Proving Temple's hypothesis for ¹Σ⁺, ³Σ⁺ and ³Π in BeLiHe⁷⁺ (line, R = 0.5 bohr)

Two electrons move in the continuum around fixed nuclei: Li, Be and He lie on a line in that order, with spacing R, where R = 0.5. In atomic units Ĥ = h₁ + h₂ + 1/r₁₂, with h = −∇²/2 − 3/r_Li − 4/r_Be − 2/r_He. Energies omit the nuclear repulsion, 8/0.5 + 12/0.5 + 6/1 = 46. The point group is C∞v, of whose rotations about the z axis only multiples of 45° are used to sort the states. In each of the sectors ¹Σ⁺ (totally symmetric), ³Σ⁺ and ³Π (transforming like x), the levels are E₀ ≤ E₁ ≤ …, with each multiplet counted once. How much repulsion must a bound on E₁ keep for Temple's inequality to bound E₀?

Bounds are rounded outwards (lower ones and ρ down, upper ones up). Gaps and widths come from the printed numbers, and the gaps are rounded up.

For a normalized ψ of K symmetrized correlated Gaussians, λ = ⟨Ĥ⟩ is an upper bound and r = (Ĥ − λ)ψ is the residual. If λ < ρ ≤ E₁, then (Ĥ − E₀)(Ĥ − ρ) ≥ 0, which gives Temple's E₀ ≥ λ − ‖r‖²/(ρ − λ). Even with half its kinetic energy, h is certified to stay above −27. So with T the electrons' kinetic energy and any s > 0, Ĥ + c ≥ (T + s)/2 for c = 54 + s/2. Dividing the product by Ĥ + c discounts the residual's short wavelengths, and gives the weighted bound E₀ ≥ λ − μ(ρ + c)/(ρ − λ) for a certified μ ≥ 2⟨r|(T + s)⁻¹|r⟩. Both norms are rounded up far enough to cover the rounding of λ.

The states of h below −1.99 are counted by the eigenvalues above 1 of its Birman–Schwinger kernel. Expanding that in 1950 Sturmians, with a bound on the rest, shows that eigenvalue number 31 is at most 0.941, so there are only 30: 10×σ + 6×π + 3×δ + φ. Gaussian orbitals |i⟩ approximate those, and 5×σ + 3×π + δ more, marked °, allow for correlation. Bounds on their residuals prove h ≥ Σ eᵢ|i⟩⟨i| − 1.99(1 − P), where P projects on all 43. These are the main ones used below, with their radius about the centre of charge, their mean inverse distance from each kind of centre (which shows where they sit) and their e:

orbital | √⟨r²⟩ | ⟨1/r_Li⟩ | ⟨1/r_Be⟩ | ⟨1/r_He⟩ | e
1σ | 0.392 | 2.35 | 4.12 | 1.86 | −18.017
2σ | 0.643 | 2.75 | 2.01 | 1.97 | −11.153
1π | 0.804 | 1.38 | 1.61 | 1.25 | −7.709
3σ | 0.955 | 1.30 | 1.91 | 1.67 | −7.313
4σ | 1.1 | 1.30 | 1.11 | 1.26 | −5.270
2π | 1.3 | 1.00 | 0.98 | 1.00 | −4.553
5σ | 1.5 | 1.01 | 0.90 | 0.86 | −4.516
3π | 1.8 | 0.73 | 0.81 | 0.69 | −3.777
6σ | 2.0 | 0.65 | 0.85 | 0.75 | −3.560
4π | 2.0 | 0.59 | 0.58 | 0.60 | −2.598
5π | 2.5 | 0.56 | 0.55 | 0.55 | −2.535
9σ | 2.8 | 0.55 | 0.51 | 0.49 | −2.507
10σ | 3.3 | 0.40 | 0.49 | 0.45 | −2.113
7π° | 1.4 | 1.35 | 1.56 | 1.60 | −0.648
12σ° | 1.4 | 1.76 | 2.00 | 1.78 | −0.319
13σ° | 1.5 | 1.93 | 2.01 | 1.08 | −0.166
9π° | 0.93 | 1.62 | 2.39 | 1.53 | 0.574
15σ° | 0.67 | 2.48 | 4.51 | 2.21 | 8.355

Without repulsion a configuration has its bare energy, the sum of its e. A state with an electron outside P is only known to lie above −18.017 − 1.99 = −20.007, a ceiling on every bound from these orbitals. Bazley's projection restores part of the repulsion: by Cauchy–Schwarz, 1/r₁₂ is at least the operator that is (Q r₁₂ Q)⁻¹ on a set Q of configurations and 0 elsewhere, so that replacement lowers every level. A bound is set either by an eigenvalue of the matrix inside Q or by something left outside. Q starts from the lowest two configurations. Each later step adds the lowest one outside if that holds the bound down, and otherwise the one that gains most at that step. The first few give a certificate: with their bare energies D on a diagonal and a rounded matrix M ≥ Q r₁₂ Q, completing squares in D + M⁻¹ − x leaves as many negative ones as there are eigenvalues below x. That is done with the exact M⁻¹ and shown rounded, without terms under 0.0005, and rounding M and x can leave it a little below the table's row for the same configurations. The conclusions use each table's last row, and not these short certificates. Each table also shows how far below λ the two bounds on E₀ fall with that ρ, rounded up.

¹Σ⁺ has 15·16/2 (σ⊗σ) + 9·10/2 (π⊗π) + 4·5/2 (δ⊗δ) + 1·2/2 (φ⊗φ) = 176 configurations. With K = 256 (56 s), λ = −33.4857349, ‖r‖² = 1.37, s = 10, c = 59 and μ = 1.01×10⁻⁵.

added to Q | its bare energy | ρ set by | ρ | ρ − λ | Temple gap | weighted gap
nothing |  | 1σ 2σ | −29.170 | 4.3157349 | 0.318 | 0.0000699
(1σ)² | −18.017 − 18.017 = −36.034 | 1σ 2σ | −29.170 | 4.3157349 | 0.318 | 0.0000699
1σ 2σ | −18.017 − 11.153 = −29.170 | Q's matrix | −27.483 | 6.0027349 | 0.229 | 0.0000531
1σ 5σ | −18.017 − 4.516 = −22.533 | Q's matrix | −27.434 | 6.0517349 | 0.227 | 0.0000527
1σ 12σ° | −18.017 − 0.319 = −18.336 | Q's matrix | −27.397 | 6.0887349 | 0.226 | 0.0000525
1σ 9σ | −18.017 − 2.507 = −20.524 | Q's matrix | −27.361 | 6.1247349 | 0.224 | 0.0000522
1σ 13σ° | −18.017 − 0.166 = −18.183 | Q's matrix | −27.341 | 6.1447349 | 0.223 | 0.0000521
all 176 |  | Q's matrix | −27.172 | 6.3137349 | 0.217 | 0.0000510

Dropping the repulsion already gives ρ > λ. For the first three, with x = −27.438:

rows of M | rows of M⁻¹, to four decimals | diagonal of D + M⁻¹ − x
0.502  −0.021  0.002 | 1.9950  0.0720  0.0055 | −6.6010
−0.021  0.595  −0.167 | 0.0720  1.7389  0.1984 | 0.0069
0.002  −0.167  1.463 | 0.0055  0.1984  0.7062 | 5.6112

The quadratic form is about −6.601(v₁ − 0.011v₂ − 0.001v₃)² + 5.611(v₃ + 0.035v₂)² + 0.0007v₂². Outside Q nothing is below 1σ 3σ at −25.330, so E₁ ≥ −27.438, against the table's −27.434.

³Σ⁺ has 15·14/2 (σ⊗σ) + 9·8/2 (π⊗π) + 4·3/2 (δ⊗δ) = 147 configurations. With K = 256 (53 s), λ = −27.720402, ‖r‖² = 1.40, s = 10, c = 59 and μ = 2.15×10⁻⁵.

added to Q | its bare energy | ρ set by | ρ | ρ − λ | Temple gap | weighted gap
nothing |  | 1σ 3σ | −25.330 | 2.390402 | 0.586 | 0.000303
1σ 2σ | −18.017 − 11.153 = −29.170 | 1σ 3σ | −25.330 | 2.390402 | 0.586 | 0.000303
1σ 3σ | −18.017 − 7.313 = −25.330 | Q's matrix | −24.295 | 3.425402 | 0.409 | 0.000218
1σ 6σ | −18.017 − 3.560 = −21.577 | Q's matrix | −24.266 | 3.454402 | 0.406 | 0.000217
1σ 13σ° | −18.017 − 0.166 = −18.183 | Q's matrix | −24.255 | 3.465402 | 0.404 | 0.000216
1σ 10σ | −18.017 − 2.113 = −20.130 | Q's matrix | −24.240 | 3.480402 | 0.403 | 0.000215
1σ 15σ° | −18.017 + 8.355 = −9.662 | Q's matrix | −24.227 | 3.493402 | 0.401 | 0.000215
all 147 |  | Q's matrix | −24.167 | 3.553402 | 0.394 | 0.000211

Dropping the repulsion already gives ρ > λ. For the first three, with x = −24.267:

rows of M | rows of M⁻¹, to four decimals | diagonal of D + M⁻¹ − x
0.788  −0.021  −0.003 | 1.2698  0.0290  0.0058 | −3.6332
−0.021  0.967  −0.245 | 0.0290  1.0699  0.1388 | 0.0069
−0.003  −0.245  1.889 | 0.0058  0.1388  0.5474 | 3.2374

The quadratic form is about −3.633(v₁ − 0.008v₂ − 0.002v₃)² + 3.237(v₃ + 0.043v₂)² + 0.0012v₂². Outside Q nothing is below 1σ 4σ at −23.287, so E₁ ≥ −24.267, against the table's −24.266.

³Π has 15·9 (σ⊗π) + 9·4 (π⊗δ) + 4·1 (δ⊗φ) = 175 configurations. With K = 256 (77 s), λ = −24.411153, ‖r‖² = 1.87, s = 10, c = 59 and μ = 5.48×10⁻⁵. This ψ also reaches ³Φ, which Bazley's bound puts above −20.007.

added to Q | its bare energy | ρ set by | ρ | ρ − λ | Temple gap | weighted gap
nothing |  | 1σ 2π | −22.570 | 1.841153 | 1.02 | 0.001085
1σ 1π | −18.017 − 7.709 = −25.726 | 1σ 2π | −22.570 | 1.841153 | 1.02 | 0.001085
1σ 2π | −18.017 − 4.553 = −22.570 | 1σ 3π | −21.794 | 2.617153 | 0.715 | 0.000780
1σ 3π | −18.017 − 3.777 = −21.794 | Q's matrix | −21.755 | 2.656153 | 0.705 | 0.000769
1σ 5π | −18.017 − 2.535 = −20.552 | Q's matrix | −21.729 | 2.682153 | 0.698 | 0.000762
1σ 7π° | −18.017 − 0.648 = −18.665 | Q's matrix | −21.698 | 2.713153 | 0.690 | 0.000754
2σ 9π° | −11.153 + 0.574 = −10.579 | Q's matrix | −21.693 | 2.718153 | 0.688 | 0.000753
all 175 |  | Q's matrix | −21.671 | 2.740153 | 0.683 | 0.000747

Dropping the repulsion already gives ρ > λ. For the first three, with x = −21.757:

rows of M | rows of M⁻¹, to four decimals | diagonal of D + M⁻¹ − x
0.872  −0.005  −0.214 | 1.1832  0.0039  0.1482 | −2.7858
−0.005  1.228  0.008 | 0.0039  0.8144  −0.0033 | 0.0014
−0.214  0.008  1.708 | 0.1482  −0.0033  0.6041 | 0.5671

The quadratic form is about −2.786(v₁ − 0.001v₂ − 0.053v₃)² + 0.575(v₃ − 0.005v₂)² + 0.0014v₂². Outside Q nothing is below 1σ 4π at −20.615, so E₁ ≥ −21.757, against the table's −21.755.

Below, E₀ is enclosed by λ and the smallest gap. Separate Ritz calculations bound E₁ from above. The width of E₀'s enclosure is given relative to the ionization energy (the ion's ground energy, from a separate trial function, less this level's upper bound: −18.014 + 33.485 = 15.471 for ¹Σ⁺, −18.014 + 27.720 = 9.706 for ³Σ⁺, −18.014 + 24.411 = 6.397 for ³Π).

sector | leading configurations of E₀ → E₁ (uncertified) | E₀ | width | E₁ | E₁ − E₀
¹Σ⁺ | (1σ)² (99%) → 1σ 2σ (98%) | [−33.4857859, −33.4857349] | 0.00033% | [−27.172, −27.049] | [6.313, 6.437]
³Σ⁺ | 1σ 2σ (over 99%) → 1σ 3σ (99%) | [−27.720613, −27.720402] | 0.0022% | [−24.167, −24.147] | [3.553, 3.574]
³Π | 1σ 1π (99%) → 1σ 2π (98%) | [−24.411900, −24.411153] | 0.012% | [−21.671, −21.645] | [2.740, 2.767]

The second Ritz value of ψ's Gaussians, −27.044 in ¹Σ⁺, −24.125 in ³Σ⁺ and −21.583 in ³Π, is above E₁ and would be a false ρ. The lowest triplet is ³Σ⁺, as the same methods give ³Π ≥ −24.411900, ³Δ ≥ −21.300 and at least −20.007 in every other sector.